Local energies for the quantum dimer model on a graph of ten sites and 24 bonds

The bonds ⟨ij⟩ are 1–2, 1–3, 1–4, 1–5, 1–6, 2–3, 2–4, 2–7, 2–8, 3–6, 3–9, 3–10, 4–5, 4–9, 4–10, 5–6, 5–8, 5–9, 6–8, 6–10, 7–9, 7–10, 8–9, 8–10. The states are the coverings of all sites by disjoint bonds. Each way of re-pairing two dimers has amplitude −t, and adds v to the energy of the covering that allows it. Enclose the lowest eigenvalue E₀ for
  (a) t = 2; v = 5
  (b) t = 1; v = −2

Bounds are rounded outwards (lower ones down, upper ones up). Percentages come from the rounded numbers as printed.

(a) No off-diagonal element is positive, so by Perron–Frobenius some ground state is nonnegative and has every symmetry. Up to the site permutations (1 5 6)(2 9 10)(3 4 8) and (1 5)(2 9)(3 8), the amplitudes (with their weights) are ψ₁ on [1–2 3–6 4–5 7–9 8–10] (6), ψ₂ on [1–2 3–6 4–9 5–8 7–10] (6), ψ₃ on [1–2 3–6 4–10 5–8 7–9] (6), ψ₄ on [1–3 2–4 5–6 7–9 8–10] (6), ψ₅ on [1–3 2–4 5–6 7–10 8–9] (6), ψ₆ on [1–3 2–7 4–9 5–6 8–10] (6), ψ₇ on [1–3 2–7 4–10 5–6 8–9] (6), ψ₈ on [1–3 2–8 4–9 5–6 7–10] (6), ψ₉ on [1–3 2–8 4–10 5–6 7–9] (6). The weight w counts the configurations that share an amplitude. H is symmetric for the squared norm Σ wψ², and ⟨H⟩ = Σ wψ(Hψ)/Σ wψ². On the amplitudes, H acts as
  (Hψ)₁ = 23ψ₁ − 2ψ₂ − 2ψ₃ − 2ψ₄ − 2ψ₆
  (Hψ)₂ = −2ψ₁ + 20ψ₂ − 2ψ₃ − 2ψ₅ − 2ψ₇
  (Hψ)₃ = −2ψ₁ − 2ψ₂ + 20ψ₃ − 2ψ₇ − 2ψ₉
  (Hψ)₄ = −2ψ₁ + 28ψ₄ − 4ψ₅ − 2ψ₆ − 2ψ₉
  (Hψ)₅ = −2ψ₂ − 4ψ₄ + 30ψ₅ − 2ψ₆ − 2ψ₇ − 2ψ₈
  (Hψ)₆ = −2ψ₁ − 2ψ₄ − 2ψ₅ + 30ψ₆ − 4ψ₇ − 2ψ₈
  (Hψ)₇ = −2ψ₂ − 2ψ₃ − 2ψ₅ − 4ψ₆ + 35ψ₇ − 2ψ₈ − 2ψ₉
  (Hψ)₈ = −2ψ₅ − 2ψ₆ − 2ψ₇ + 25ψ₈ − 4ψ₉
  (Hψ)₉ = −2ψ₃ − 2ψ₄ − 2ψ₇ − 4ψ₈ + 28ψ₉
The row sums are 15, 12, 12, 18, 18, 18, 21, 15, 18, so E₀ ≥ 12 (Gershgorin).

For any positive ψ, the lowest level is a weighted average of the entry-by-entry ratios Hψ/ψ, as the overlap of ψ with that nonnegative ground state shows. So the least ratio is a lower bound (Barta), while ⟨H⟩ is an upper bound. ψ = (4, 5, 5, 2, 2, 2, 2, 2, 2) gives Hψ = (64, 74, 74, 32, 30, 32, 30, 30, 30), with ratios 16, 14.8, 14.8, 16, 15, 16, 15, 15, 15. The least gives E₀ ≥ 74/5 = 14.8, and ⟨H⟩ = (1536 + 2220 + 2220 + 384 + 360 + 384 + 360 + 360 + 360)/(96 + 150 + 150 + 24 + 24 + 24 + 24 + 24 + 24) = 682/45 ≤ 15.1556.

ψ = (7, 10, 10, 4, 4, 4, 4, 4, 4) gives Hψ = (105, 150, 150, 66, 60, 66, 60, 60, 60), with ratios 15, 15, 15, 16.5, 15, 16.5, 15, 15, 15. The least gives E₀ ≥ 15, and ⟨H⟩ = (4410 + 9000 + 9000 + 1584 + 1440 + 1584 + 1440 + 1440 + 1440)/(294 + 600 + 600 + 96 + 96 + 96 + 96 + 96 + 96) = 1741/115 ≤ 15.1392.

Hence 15 ≤ E₀ ≤ 15.1392, a gap of 2.9% of the trial energy's depth below the best unsymmetrized configuration (at 20). Numerically (uncertified) E₀ ≈ 15.1205, so the lower bound has 87% of the slack.

(b) Now
  (Hψ)₁ = −11ψ₁ − ψ₂ − ψ₃ − ψ₄ − ψ₆
  (Hψ)₂ = −ψ₁ − 8ψ₂ − ψ₃ − ψ₅ − ψ₇
  (Hψ)₃ = −ψ₁ − ψ₂ − 8ψ₃ − ψ₇ − ψ₉
  (Hψ)₄ = −ψ₁ − 13ψ₄ − 2ψ₅ − ψ₆ − ψ₉
  (Hψ)₅ = −ψ₂ − 2ψ₄ − 12ψ₅ − ψ₆ − ψ₇ − ψ₈
  (Hψ)₆ = −ψ₁ − ψ₄ − ψ₅ − 12ψ₆ − 2ψ₇ − ψ₈
  (Hψ)₇ = −ψ₂ − ψ₃ − ψ₅ − 2ψ₆ − 14ψ₇ − ψ₈ − ψ₉
  (Hψ)₈ = −ψ₅ − ψ₆ − ψ₇ − 10ψ₈ − 2ψ₉
  (Hψ)₉ = −ψ₃ − ψ₄ − ψ₇ − 2ψ₈ − 13ψ₉
The row sums are −15, −12, −12, −18, −18, −18, −21, −15, −18, so E₀ ≥ −21.

ψ = (2, 1, 1, 3, 3, 3, 4, 2, 3) gives Hψ = (−30, −18, −18, −53, −52, −54, −72, −36, −51), with ratios of about −15, −18, −18, −17.67, −17.33, −18, −18, −18, −17. The least gives E₀ ≥ −18, and ⟨H⟩ = (−360 − 108 − 108 − 954 − 936 − 972 − 1728 − 432 − 918)/(24 + 6 + 6 + 54 + 54 + 54 + 96 + 24 + 54) = −543/31 ≤ −17.5161.

ψ = (5, 4, 4, 11, 11, 12, 17, 8, 11) gives Hψ = (−86, −69, −69, −193, −195, −213, −300, −142, −191), with ratios of about −17.2, −17.25, −17.25, −17.55, −17.73, −17.75, −17.65, −17.75, −17.36. The least gives E₀ ≥ −71/4 = −17.75, and ⟨H⟩ = (−2580 − 1656 − 1656 − 12738 − 12870 − 15336 − 30600 − 6816 − 12606)/(150 + 96 + 96 + 726 + 726 + 864 + 1734 + 384 + 726) ≤ −17.6041.

Hence −17.75 ≤ E₀ ≤ −17.6041, a gap of 4.0% of the trial energy's depth below the best unsymmetrized configuration (at −14). Numerically E₀ ≈ −17.6087, so the lower bound has 97% of the slack.